Glauber dynamics of the Ising ferromagnet on the pyrochlore lattice

Every site of the pyrochlore lattice (each site has 6 neighbours) has a spin + or −. A configuration's weight has a factor 3/2 per bond with equal spins. At rate 1 each site is redrawn given the rest. Bound the generator's least nonzero decay rate Δ, for all large periodic systems whose sides are multiples of 6 cells.

All bounds and ranges are rounded outwards (lower limits down, upper ones up).

Dobrushin's bound. A one-site difference between two coupled copies heals at rate 1. It spreads to a neighbour no faster than its influence, the total variation by which it changes that neighbour's law. So Δ ≥ 1 − Σ influence. Throughout, outside neighbours are treated as independent, even if shared or adjacent, which only adds cases. A site's law, as one neighbour (the partner) changes, with one row for each value of its odds:
other neighbours | odds +:− without the partner | P(+) if the partner is +, − | influence (decimals rounded up)
+++++ | 243:32 | 729/793, 81/97 | 0.0843
++++− | 27:8 | 81/97, 9/13 | 180/1261
+++−− | 3:2 | 9/13, 1/2 | 5/26
++−−− | 2:3 | 1/2, 4/13 | 5/26
+−−−− | 8:27 | 4/13, 16/97 | 180/1261
−−−−− | 32:243 | 16/97, 64/793 | 0.0843
Here 1 − (6·5/26) is −2/13, so it fails.

Pairs. Minus the generator is a sum H of projectors hₓ = 1 − (conditional average over site x), which commute unless adjacent, so H² ≥ H + Σ{h,h′} over bonds. Also {h,h′} ≥ −c(h + h′), with c the two sites' maximal correlation given the rest. The largest distinct values:
their odds without each other | joint weights | c²
3:2, 3:2 | [[9,4], [4,4]] | 20²/(13·8·13·8) = 25/676
So the largest c equals the largest influence, and this gains nothing on Dobrushin.

Clusters. A semidefinite program shares the products in H² among the bonds and the connected sets of k sites, so that each set's Σb{h,h′} + Σah is ≥ 0 for every boundary. Then Δ ≥ 1 − Σa, summed over the sets that contain a site.
k | shapes | boundary cases | Δ ≥ (each a constant) | Δ ≥ (each a depends on the neighbours) | unknowns in the latter | seconds
2 | 1 | 21 | fails (≈ −0.15) | fails (≈ −0.092) | 12 | 0.04
3 | 2 | 161 | fails (≈ −0.15) | fails (≈ −0.044) | 57 | 0.3
4 | 3 | 881 | fails (≈ −0.072) | fails (≈ −0.0048) | 125 | 7

Upper bound. Δ ≤ ⟨H²⟩/⟨H⟩ for any test function. Take Σεₓuₓ, with u = 1, −1 on +, − and ε of one sign. With dₓ = hₓuₓ, the ratio is 1 + 2Σ_bonds Re(ε*ε′)⟨dd′⟩/Σ_sites |ε|²⟨d²⟩. Each average lies between its extremes over all boundary conditions of a surrounding patch:
patch | ⟨d²⟩ | ⟨dd′⟩ | Δ ≤
10 sites (0.03 s) | 0.49 to 0.849 | −0.137 to −0.06 | 0.576
14 sites (0.04 s) | 0.509 to 0.835 | −0.133 to −0.065 | 0.533
20 sites (0.5 s) | 0.538 to 0.817 | −0.13 to −0.07 | 0.486
Per cell, the last is 1 + (−24·0.07)/(4·0.817). So Δ ≤ 0.486, and none of these lower bounds is positive.